Three strictly correlated electrons in a row of two Gaussian dots

On a continuous line, the density ρ is a sum of normalized peaks, with weights 2 for exp(−x²) and 1 for exp(−0.5(x − 2)²). Pairs at distance d repel with w = 1/d − 1/√(d² + 16). V is the least mean repulsion of any plan, a joint distribution of the three positions with density ρ.

Bounds on the repulsion are rounded outwards (lower ones down, upper ones up), but the terms of a sum to the nearest. Gaps come from the printed numbers.

Let N(x) be the mean number to the left of x. For falling, convex w, Seidl's plan is optimal (Colombo, De Pascale and Di Marino): draw t uniformly from (0, 1), and put the electrons where N(x) = t, t + 1 and t + 2. It keeps the count in every interval as steady as whole numbers allow. Here the electrons' territories meet at x = −0.02 and 1.00.

To bound its energy, cut t into K equal slices. Since w is convex, a pair's mean repulsion in a slice is at least w at its mean distance (Jensen), and at most the chord of w there, drawn across all distances that the positions' ranges allow (w at the least, if they are unbounded). For K = 5, with the chords from unrounded positions:
t | ranges of the positions | mean positions | repulsion ≥ | ≤
0 to 0.2 | −∞ to −0.91, −0.02 to 0.15, 1.00 to 1.35 | −1.244, 0.065, 1.165 | 0.526 + 0.201 + 0.668 ≥ 1.39 | 1.90
0.2 to 0.4 | −0.91 to −0.60, 0.15 to 0.32, 1.35 to 1.78 | −0.74, 0.24, 1.56 | 0.778 + 0.218 + 0.520 ≥ 1.51 | 1.64
0.4 to 0.6 | −0.60 to −0.38, 0.32 to 0.51, 1.78 to 2.26 | −0.486, 0.417, 2.013 | 0.864 + 0.188 + 0.394 ≥ 1.44 | 1.55
0.6 to 0.8 | −0.38 to −0.19, 0.51 to 0.73, 2.26 to 2.84 | −0.28, 0.62, 2.53 | 0.867 + 0.151 + 0.298 ≥ 1.31 | 1.41
0.8 to 1 | −0.19 to −0.02, 0.73 to 1.00, 2.84 to ∞ | −0.105, 0.858, 3.400 | 0.795 + 0.097 + 0.182 ≥ 1.07 | 1.32

Averaging over the slices, with the last upper bound standing for V in gap/V:
K | V ≥ | V ≤ | gap/V | time
1 | 1.26 | no bound | – | <0.01 s
2 | 1.32 | 2.78 | 107% | <0.01 s
5 | 1.344 | 1.564 | 16% | 0.01 s
20 | 1.3572 | 1.3751 | 1.3% | 0.05 s
100 | 1.35836 | 1.35978 | 0.10% | 0.2 s
500 | 1.358463 | 1.358612 | 0.011% | 1 s

The dual certificate is the Kantorovich potential u, whose slope at x is the leftward force from the other electrons when one is at x. With u(−∞) = 0, uncertified and from unrounded positions:
x | ρ | N(x) | the others | u′ | u
−1.5 | 0.12 | 0.034 | 0.0, 1.1 | 0.55 | 0.62
−1 | 0.42 | 0.159 | 0.1, 1.3 | 0.96 | 0.99
−0.5 | 0.90 | 0.486 | 0.4, 2.0 | 1.35 | 1.59
0 | 1.2 | 1.023 | −1.6, 1.0 | 0.56 | 2.21
0.5 | 1.0 | 1.587 | −0.4, 2.2 | −0.93 | 2.00
1 | 0.66 | 2.001 | −2.3, 0.0 | −1.02 | 1.53
1.5 | 0.47 | 2.275 | −0.8, 0.2 | −0.76 | 1.07
2 | 0.42 | 2.495 | −0.5, 0.4 | −0.51 | 0.76
2.5 | 0.35 | 2.691 | −0.3, 0.6 | −0.36 | 0.54
3 | 0.24 | 2.841 | −0.2, 0.8 | −0.26 | 0.39
3.5 | 0.13 | 2.933 | −0.1, 0.9 | −0.18 | 0.28
4 | 0.054 | 2.977 | 0.0, 1.0 | −0.12 | 0.20

Moving the peaks, with their shapes fixed (K = 200):
centres | V ≥ | V ≤
0, 1 | 1.94717 | 1.94787
0, 1.5 | 1.63812 | 1.63872
0, 3 | 1.00200 | 1.00244
0, 4 | 0.84342 | 0.84383